The hyperfine ground state of a trapped electron with 54 nuclei

A spin 1/2, S₁, has H = Σ A S₁·I (model values, MHz) with 6 × ²³Na (I = 3/2, A = 50), 12 × ³⁹K (I = 3/2, A = 12), 12 × ³⁹K (I = 3/2, A = 10) and 24 × ³⁹K (I = 3/2, A = 3). Bound the lowest energy E₀.

Bounds are rounded outwards (lower ones down, upper ones up), term by term in the sums for δ. Errors come from the printed bounds.

E₀ is at least the sum of the minima of H's parts, and for spins a ≤ b a dot product lies between −a(b+1) and ab. Nucleus by nucleus, E₀ ≥ −6×50×(1/2)×(3/2 + 1) − 12×12×(1/2)×(3/2 + 1) − 12×10×(1/2)×(3/2 + 1) − 24×3×(1/2)×(3/2 + 1) = −795.

Call the groups' total spins S₂ to S₅. A star of bonds has no sign problem, so by Perron–Frobenius the ground state has each at its largest size, K = 6×3/2 = 9 for S₂, 12×3/2 = 18 for S₃, 12×3/2 = 18 for S₄ and 24×3/2 = 36 for S₅. Lieb–Mattis gives its total spin, S = |9 + 18 + 18 + 36 − 1/2| = 161/2. The collinear state gives E₀ ≤ −(1/2)×(50×9 + 12×18 + 10×18 + 3×36) = −477, and group by group E₀ ≥ −50×(1/2)×(9 + 1) − 12×(1/2)×(18 + 1) − 10×(1/2)×(18 + 1) − 3×(1/2)×(36 + 1) = −514.5.

Slice the couplings into nested layers, each with one coupling to a sum of spins S(…):
  38 S₁·S₂ ≥ −38×(1/2)×(9 + 1) = −190
  2 S₁·S(2,3) ≥ −2×(1/2)×(27 + 1) = −28
  7 S₁·S(2,3,4) ≥ −7×(1/2)×(45 + 1) = −161
  3 S₁·S(2,3,4,5) ≥ −3×(1/2)×(81 + 1) = −123
So E₀ ≥ −502.

For spin 1/2 and A > 0 the ground state has every group up and the central spin down, mixed with single flip-flops. Its energy is −ΣAK/2 − δ, where the secular equation reads δ = Σ A²K/(2ΣAK + 2δ − A). Here 2ΣAK = 1908 and A²K = 50²×9 = 22500, 12²×18 = 2592, 10²×18 = 1800, 3²×36 = 324. The right side falls with δ, so upper and lower bounds alternate, starting from half the largest A:
  δ ≤ 25 gives δ ≥ 22500/1908 + 2592/1946 + 1800/1948 + 324/1955 ≥ 11.79 + 1.33 + 0.92 + 0.16 = 14.2
  δ ≥ 14.2 gives δ ≤ 22500/1886.4 + 2592/1924.4 + 1800/1926.4 + 324/1933.4 ≤ 11.93 + 1.35 + 0.94 + 0.17 = 14.39
  δ ≤ 14.39 gives δ ≥ 22500/1886.78 + 2592/1924.78 + 1800/1926.78 + 324/1933.78 ≥ 11.925 + 1.346 + 0.934 + 0.167 = 14.372
  δ ≥ 14.372 gives δ ≤ 22500/1886.744 + 2592/1924.744 + 1800/1926.744 + 324/1933.744 ≤ 11.926 + 1.347 + 0.935 + 0.168 = 14.376
So E₀ ≥ −(1908/4 + 14.376) = −491.376, and E₀ ≤ −491.372.

From above, couple spins of sizes a and b to c (a ⊗ b → c), step by step. In a coupled state Sᵢ acts as gᵢS(X) (projection theorem), with g = 1 at first. Joining X to Y adds the energy G times the product S(X)·S(Y), where G = Σ A gᵢgⱼ over the bonds between them:
  Align S(2,3,4) to 45: g = 1/5 for spin 9 and 2/5 for spin 18.
  S₁ with S(2,3,4), 1/2 ⊗ 45 → 89/2: product (2024.75 − 0.75 − 2070)/2 = −23, G = 50×(1/5) + 12×(2/5) + 10×(2/5) = 18.8, energy −432.4; g scales by (0.75 − 23)/2024.75 = −1/91 and 92/91.
  S(1,2,3,4) with S₅, 89/2 ⊗ 36 → 161/2: product (6560.75 − 2024.75 − 1332)/2 = 1602, G = 3×(−1/91) = −3/91, energy −4806/91.
So E₀ ≤ −432.4 − 4806/91 < −485.21, with S = 161/2.

Diagonalizing 5 states certifies −491.3738 ≤ E₀ ≤ −491.3737 MHz. Measured from the upper end, and relative to the 14.3737 that it gains below the collinear state, the errors are 2112% for nuclei, 161% for groups, 74% for layers, 0.016% for δ's lower bound on E₀ and 43% for the coupled state. At total Sᶻ = 161/2, ⟨Sᶻ⟩ ≈ −0.485 for S₁, 8.988 for S₂, 17.999 for S₃, 17.999 for S₄ and 36.000 for S₅, which add up to it apart from rounding.